Lehmann's bounds on four ¹Σ⁺ levels of LiHeH₂⁵⁺ (line with spacings R, 2R/3 and R, R = 1.25 bohr)

Two electrons move in the continuum around fixed nuclei: Li, He, H(1) and H(2) lie on a line in that order, with spacings R, 2R/3 and R, where R = 1.25. In atomic units Ĥ = h₁ + h₂ + 1/r₁₂, with h = −∇²/2 − 3/r_Li − 2/r_He − 1/r_H(1) − 1/r_H(2). Energies omit the nuclear repulsion, 2/0.8333 + 1/1.25 + 6/1.25 + 2/2.0833 + 3/2.0833 + 3/3.3333 ≈ 11.300. The point group is C∞v, of whose rotations about the z axis only multiples of 45° are used to sort the states. In the sector ¹Σ⁺ (totally symmetric), the levels are E₀ ≤ E₁ ≤ …, with each multiplet counted once. Enclose the lowest few together.

Energy bounds are rounded outwards (lower ones and ρ down, upper ones up), and certified gaps are rounded up. Heights above E₀ and their percentages come from the printed bounds.

The states of h below −1.1 are counted by the eigenvalues above 1 of its Birman–Schwinger kernel. Expanding that in 2024 Sturmians, with a bound on the rest, shows that eigenvalue number 32 is at most 0.98, so there are only 31: 11×σ + 6×π + 3×δ + φ. Gaussian orbitals |i⟩ approximate those, and 5×σ + 3×π + δ more allow for correlation. Bounds on their residuals prove h ≥ Σ eᵢ|i⟩⟨i| − 1.1(1 − P), where P projects on all 44. These are the main ones used below, with their radius about the centre of charge, their mean inverse distance from each kind of centre (which shows where they sit) and their e:

orbital | √⟨r²⟩ | ⟨1/r_Li⟩ | ⟨1/r_He⟩ | ⟨1/r_H(1)⟩ | ⟨1/r_H(2)⟩ | e
1σ | 1.14 | 2.70 | 1.04 | 0.57 | 0.33 | −7.039
2σ | 0.891 | 1.13 | 2.03 | 1.22 | 0.49 | −5.611
3σ | 1.60 | 0.62 | 0.95 | 1.27 | 0.92 | −3.519
4σ | 2.0 | 0.79 | 0.65 | 0.50 | 0.32 | −2.724
5σ | 2.2 | 0.69 | 0.68 | 0.67 | 0.66 | −2.506
6σ | 2.4 | 0.55 | 0.63 | 0.59 | 0.78 | −2.129

Without repulsion a configuration has its bare energy, the sum of its e. A state with an electron outside P is only known to lie above −7.039 − 1.1 = −8.139, a ceiling on every bound from these orbitals. Bazley's projection restores part of the repulsion: by Cauchy–Schwarz, 1/r₁₂ is at least the operator that is (Q r₁₂ Q)⁻¹ on a set Q of configurations and 0 elsewhere, so that replacement lowers every level.

Alone in Q, a configuration is lifted by 1/⟨r₁₂⟩, which is less than its true ⟨1/r₁₂⟩, while the others stay at their bare energies. The lowest few are:

sector | configuration | bare | ⟨r₁₂⟩ | bare + 1/⟨r₁₂⟩ | ⟨1/r₁₂⟩
¹Σ⁺ | (1σ)² | −7.039 − 7.039 = −14.078 | 0.8413 | −12.89 | 1.66
¹Σ⁺ | 1σ 2σ | −7.039 − 5.611 = −12.650 | 1.189 | −11.81 | 1.23
¹Σ⁺ | (2σ)² | −5.611 − 5.611 = −11.222 | 1.114 | −10.32 | 1.28
¹Σ⁺ | 1σ 3σ | −7.039 − 3.519 = −10.558 | 2.166 | −10.10 | 0.674
¹Σ⁺ | 1σ 4σ | −7.039 − 2.724 = −9.763 | 1.829 | −9.22 | 0.733
¹Σ⁺ | 1σ 5σ | −7.039 − 2.506 = −9.545 | 2.157 | −9.08 | 0.708
¹Σ⁺ | 1σ 6σ | −7.039 − 2.129 = −9.168 | 2.647 | −8.79 | 0.529

That projection supplies a ρ ≤ Eₙ. Take the lowest n Ritz functions ψ of K correlated Gaussians, with upper bounds λ and residuals r = (Ĥ − λ)ψ. If their matrix of (Ĥ − x)(Ĥ − ρ) has k negative eigenvalues, then at least k levels lie between x and ρ, so Eₙ₋ₖ > x. That is Lehmann's bound. Even with half its kinetic energy, h is certified to stay above −13.1. So with T the electrons' kinetic energy and any s > 0, Ĥ + c ≥ (T + s)/2 for c = 26.2 + s/2. Dividing the product by Ĥ + c gives a weighted bound, in which (ρ + c)μ takes the place of ‖r‖² when x is near λ, for a certified μ ≥ 2⟨r|(T + s)⁻¹|r⟩. For comparison, "one by one" estimates the gap from applying that to single functions from the top down, each taking as its ρ the better of the result for the level above and Bazley's bound on it.

¹Σ⁺ has 16·17/2 (σ⊗σ) + 9·10/2 (π⊗π) + 4·5/2 (δ⊗δ) + 1·2/2 (φ⊗φ) = 192 configurations. With Q made from the lowest orbitals:

orbitals | size of Q | E₀ ≥ | E₁ ≥ | E₂ ≥ | E₃ ≥ | E₄ ≥
1 | 1 | −12.890 | −12.650 | −11.222 | −10.558 | −9.763
2 | 3 | −12.855 | −11.689 | −10.558 | −10.248 | −9.763
3 | 6 | −12.850 | −11.652 | −10.234 | −10.041 | −9.763
5 | 7 | −12.844 | −11.651 | −10.230 | −10.041 | −9.763
7 | 16 | −12.820 | −11.637 | −10.200 | −10.017 | −9.189
12 | 25 | −12.813 | −11.618 | −10.187 | −10.003 | −9.185
18 | 47 | −12.806 | −11.613 | −10.180 | −10.001 | −9.167
31 | 94 | −12.801 | −11.606 | −10.167 | −9.995 | −9.163
37 | 134 | −12.772 | −11.583 | −10.151 | −9.991 | −9.147
44 | 192 | −12.727 | −11.522 | −10.089 | −9.962 | −9.126

Take n = 4, ρ = −9.126, s = 5 and c = 28.7. In brackets is each Ritz value's gap to its weighted lower bound, with both rounded outwards:

K | λ₀ | λ₁ | λ₂ | λ₃ | seconds
8 | −12.408 (8.233) | −11.151 (6.254) | −9.733 (4.758) | −9.516 (4.534) | 0.1
16 | −12.574 (1.892) | −11.332 (2.017) | −9.935 (3.079) | −9.766 (2.346) | 0.3
32 | −12.631 (0.195) | −11.397 (0.401) | −9.975 (1.488) | −9.885 (1.428) | 0.7
64 | −12.644 (0.040) | −11.415 (0.083) | −10.003 (0.310) | −9.920 (0.332) | 1.9
128 | −12.6466 (0.0072) | −11.419 (0.014) | −10.008 (0.044) | −9.926 (0.053) | 7.5
256 | −12.64709 (0.00059) | −11.4198 (0.0013) | −10.0094 (0.0052) | −9.9275 (0.0076) | 31

At K = 256, the certified gaps compare with the estimates from the matrix's diagonal alone:

level | ‖r‖²/(ρ − λ) | unweighted gap | μ(ρ + c)/(ρ − λ) | weighted gap | one by one
E₀ | 1.17/3.52109 ≈ 0.33 | 0.35 | 0.000103·19.574/3.52109 ≈ 0.00057 | 0.00059 | 0.0015
E₁ | 1.27/2.2938 ≈ 0.55 | 0.66 | 0.000140·19.574/2.2938 ≈ 0.0012 | 0.0013 | 0.0019
E₂ | 0.681/0.8834 ≈ 0.77 | 2.0 | 0.000228·19.574/0.8834 ≈ 0.0051 | 0.0052 | 0.058
E₃ | 1.62/0.8015 ≈ 2.0 | 0.80 | 0.000310·19.574/0.8015 ≈ 0.0076 | 0.0076 | 0.0076

level | leading configurations (uncertified) | best enclosure | height above E₀
E₀ | (1σ)² 87%, 1σ 2σ 10% | [−12.64768, −12.64709] | —
E₁ | 1σ 2σ 84%, (1σ)² 10% | [−11.4211, −11.4198] | [1.22599, 1.22788] (±0.077%)
E₂ | (2σ)² 94% | [−10.0146, −10.0094] | [2.63249, 2.63828] (±0.11%)
E₃ | 1σ 3σ 90% | [−9.9351, −9.9275] | [2.71199, 2.72018] (±0.15%)